Ising model on the strained kagome lattice, with J₁, J₂, J₃, J₄′ and h

The infinite strained kagome lattice has sites (1,−1), (1,1) of type A and (2,0) of type B, repeated with periods (4,0) and (2,2), with metric R² = x² + 4y². Each site has a spin σ = ±1, and H = Σ J σᵢσⱼ − Σ h σᵢ, counting each pair once, with couplings labelled by symmetry class.

class | R² | example | pairs per site
1 | 4 | (−1,1) to (1,1), A–A | 2/3
2 | 5 | (1,1) to (2,0), A–B | 4/3
3 | 13 | (1,1) to (−2,0), A–B | 4/3
4′ | 16 | (−3,1) to (1,1), A–A, a site at its midpoint | 2/3

Bound the ground-state energy per site, E₀, for (J₁, J₂, J₃, J₄′, h) = (4, −2, −1, 1, 3), (−1, −1, 1, 1, 1), (4, −2, 1, 1, 1) and (20, 17, 2, 10, 20).

With spatial averages M = ⟨σ⟩ and C = ⟨σᵢσⱼ⟩, the energy per site is E = (2/3)J₁C₁ + (4/3)J₂C₂ + (4/3)J₃C₃ + (2/3)J₄′C₄′ − (2/3)hM_A − (1/3)hM_B. An inequality that holds in every state of a small cluster can be averaged over all the cluster's symmetry images. That makes it a linear constraint on these moments in any configuration, periodic or not. Below, a, b, c, … are the values on a cluster's sites, in order, and brackets give the classes of their pairs. Each step adds a constraint that the last optimum violates, and minimizes E again. The steps were picked from a wider search, with the final certificate known.

For (4, −2, −1, 1, 3), E = −2M_A − M_B + (8/3)C₁ − (8/3)C₂ − (4/3)C₃ + (2/3)C₄′. Term by term, E ≥ −31/3 at the moments (M_A, M_B, C₁, C₂, C₃, C₄′) = (1, 1, −1, 1, 1, −1).
On the pair a (−1,1), b (1,1) [types AA; in class 1], L₁ = ⟨(1−a)(1−b)⟩ = 1 − 2M_A + C₁ ≥ 0. It was −2 at the last optimum; now linear programming gives E ≥ −25/3 at (0, 1, −1, 1, 1, −1).
On (−2,0), (1,1) [types BA; in class 3], L₂ = ⟨(1−a)(1+b)⟩ = 1 + M_A − M_B − C₃ ≥ 0. It was −1; now E ≥ −22/3 at (0, 0, −1, 1, 1, −1).
On the triangle a (−1,1), b (1,1), c (0,2) [types AAB; ab in class 1; ac, bc in 2], ⟨(a+b−c)²⟩ = 3 + 2C₁ − 4C₂ ≥ 1, as the sum is odd, so L₃ = 1 + C₁ − 2C₂ ≥ 0. It was −2; now E ≥ −5 at (1, 1, 1, 1, 1, −1).
On (−3,1), (1,1) [types AA; in class 4′], L₄ = ⟨(1−a)(1−b)⟩ = 1 − 2M_A + C₄′ ≥ 0. It was −2; now E ≥ −14/3 at (0, 0, −1, 0, 1, −1).
On (2,0), (−1,1), (1,1) [types BAA; bc in 1; ac in 2; ab in 3], (b+c−a)² ≥ 1 gives L₅ = 1 + C₁ − C₂ − C₃ ≥ 0. It was −1; now E ≥ −13/3 at (0, 1, −1, 0, 0, −1).
On (−1,1), (1,1), (3,1) [types AAA; ab, bc in 1; ac in 4′], (a+b+c)² ≥ 1 gives L₆ = 1 + 2C₁ + C₄′ ≥ 0. It was −2; now E ≥ −37/9 at (1/3, 1, −1/3, 1/3, 1/3, −1/3).
The certificate is E + 37/9 = (17/18)L₁ + L₂ + (7/6)L₃ + (5/9)L₄ + (1/3)L₅ + (1/9)L₆, in which no term is negative. From above, a search of periodic cells suggests σ = −1 only where x ≡ 1 mod 6 (9-site cell). Per cell 4 of 6, 4 of 12, 4 of 12 and 4 of 6 pairs are antiparallel, which matches the optimum, so E₀ = −37/9.
Relative to the ordering energy (a uniformly random configuration’s energy minus this one’s), 37/9, the gap went 151%, 103%, 78%, 22%, 14%, 5.4%, 0, and dropping one constraint reopens it to 22% (L₁), 22% (L₃), 22% (L₄), 5.4% (L₅) or 5.4% (L₆). Dropping just L₂ costs nothing. For general couplings the multipliers are (4J₁ + 4J₂ + 4J₃ − 8J₄′ + 7h)/18 on L₁, h/3 on L₂, (4J₃ + h − 4J₂)/6 on L₃, (4J₄′ + h − 2J₁ − 2J₂ − 2J₃)/9 on L₄, (−4J₃ − h)/3 on L₅ and (2J₁ + 2J₂ + 2J₃ + 2J₄′ − h)/9 on L₆. Varying J₃ alone, the proof holds for −3/2 ≤ J₃ ≤ −3/4. Below −3/2 the structure is beaten by σ = +1 everywhere, with moments (1, 1, 1, 1, 1, 1).

For (−1, −1, 1, 1, 1), E = −(2/3)M_A − (1/3)M_B − (2/3)C₁ − (4/3)C₂ + (4/3)C₃ + (2/3)C₄′. With L₁ to L₆, E ≥ −13/3 at (0, 1, 1, 1, −1, −1).
On the sites of L₂, L₇ = ⟨(1−a)(1−b)⟩ = 1 − M_A − M_B + C₃ ≥ 0. It was −1; now E ≥ −4 at (0, 0, 1, 1, −1, −1).
On the sites of L₅, (a+b−c)² ≥ 1 gives L₈ = 1 − C₁ − C₂ + C₃ ≥ 0. It was −2; now E ≥ −13/6 at (0, 1/2, 0, 1/2, −1/2, −1).
The certificate is E + 13/6 = (1/6)L₃ + (1/6)L₄ + (1/12)L₆ + (1/3)L₇ + L₈ + (5/12)(1 + C₄′). Take σ = −1 only at (1,−1), (2,0), (1,1), (3,1), (−1,3), with periods (8,0), (4,4) (12-site cell). Per cell 4 of 8, 4 of 16, 12 of 16 and 8 of 8 pairs are antiparallel, which matches the optimum, so E₀ = −13/6.
Relative to the ordering energy, 13/6, the gap went 100%, 85%, 0, and dropping one constraint reopens it to 7.7% (L₃), 7.7% (L₄), 2.6% (L₆), 7.7% (L₇) or 85% (L₈). The simpler choice of σ = −1 only where x ≡ 0, 1, 2 mod 6 (9-site cell) has moments (1/3, −1/3, −1/3, 1/3, −1, −1/3), so the certificate's nonzero term is 1 + C₄′ = 2/3, and it lies (5/12)·(2/3) = 5/18 above the lower bound.

For (4, −2, 1, 1, 1), E = −(2/3)M_A − (1/3)M_B + (8/3)C₁ − (8/3)C₂ + (4/3)C₃ + (2/3)C₄′. With L₁ to L₈, E ≥ −31/9 at (1/3, −1/3, −1/3, 1/3, −1, −1/3).
The certificate is E + 31/9 = (1/9)L₁ + (4/3)L₃ + (1/18)L₄ + (11/18)L₆ + (1/3)L₇ + (1 + C₃). Take σ = −1 only where x ≡ 0, 1, 2 mod 6 (9-site cell). Per cell 4 of 6, 4 of 12, 12 of 12 and 4 of 6 pairs are antiparallel, which matches the optimum, so E₀ = −31/9.
Relative to the ordering energy, 31/9, dropping one constraint reopens the gap to 6.5% (L₁), 74% (L₃), 35% (L₆) or 13% (L₇). Dropping just L₄ costs nothing. As M_B = −1/3 + (1/3)L₁ + (1/6)L₄ − (1/6)L₆ − L₇ + (1 + C₃), any configuration within ε of E₀ has −1/3 − 3ε ≤ M_B ≤ −1/3 + 3ε.

For (20, 17, 2, 10, 20), E = −(40/3)M_A − (20/3)M_B + (40/3)C₁ + (68/3)C₂ + (8/3)C₃ + (20/3)C₄′. With L₁ to L₈, E ≥ −356/9 at (1/3, 1, −1/3, −1, 1/3, −1/3).
On (2,0), (1,1) [types BA; in class 2], L₉ = ⟨(1−a)(1−b)⟩ = 1 − M_A − M_B + C₂ ≥ 0. It was −4/3; now E ≥ −308/9 at (1/3, −1/3, −1/3, −1, −1, −1/3).
On the sites of L₃, (a+b+c)² ≥ 1 gives L₁₀ = 1 + C₁ + 2C₂ ≥ 0. It was −4/3; now E ≥ −68/3 at (0, 1/2, 0, −1/2, −1/2, −1).
On (2,0), (−1,1), (3,1) [types BAA; ac in 2; ab in 3; bc in 4′], (a+b+c)² ≥ 1 gives L₁₁ = 1 + C₂ + C₃ + C₄′ ≥ 0. It was −1; now E ≥ −196/9 at (1/3, 1/3, −1/3, −1/3, −1/3, −1/3).
On a (2,0), b (−1,1), c (1,1), d (3,1) [types BAAA; bc, cd in 1; ac, ad in 2; ab in 3; bd in 4′], ⟨(a+b+c+d−1)²⟩ = 5 − 6M_A − 2M_B + 4C₁ + 4C₂ + 2C₃ + 2C₄′ ≥ 1, so L₁₂ = 2 − 3M_A − M_B + 2C₁ + 2C₂ + C₃ + C₄′ ≥ 0. It was −4/3; now E ≥ −20 at (0, 1/2, 0, −1/2, 1/2, −1).
The certificate is E + 20 = (2/3)L₂ + (2/3)L₄ + (8/3)L₉ + (20/3)L₁₀ + (10/3)L₁₂ + (8/3)(1 + C₄′). Take σ = −1 only at (1,−1), (−2,0), (1,1), (3,1), (−1,3), with periods (8,0), (4,4) (12-site cell). Per cell 4 of 8, 12 of 16, 4 of 16 and 8 of 8 pairs are antiparallel, which matches the optimum, so E₀ = −20.
Relative to the ordering energy, 20, the gap went 98%, 71%, 13%, 8.9%, 0, and dropping one constraint reopens it to 1.7% (L₄), 8.9% (L₉), 33% (L₁₀) or 8.9% (L₁₂). Dropping just L₂ costs nothing. For general couplings the multipliers are (4J₁ − 4J₂ − 12J₃ + h)/12 on L₂, (h − 8J₃)/6 on L₄, (4J₂ + 4J₃ + h − 4J₁)/6 on L₉, (4J₂ − 4J₃ − h)/6 on L₁₀, (4J₁ − 4J₂ + 4J₃ + h)/12 on L₁₂ and (4J₂ + 12J₃ + 8J₄′ − 4J₁ − 3h)/12 on (1 + C₄′). Varying h alone, the proof holds for 16 ≤ h ≤ 92/3. Above 92/3 the structure is beaten by σ = −1 only where x ≡ 0 mod 3 (9-site cell), with moments (1/3, 1/3, −1/3, −1/3, 1, −1/3).

The searches whose results were kept took 0.3 s.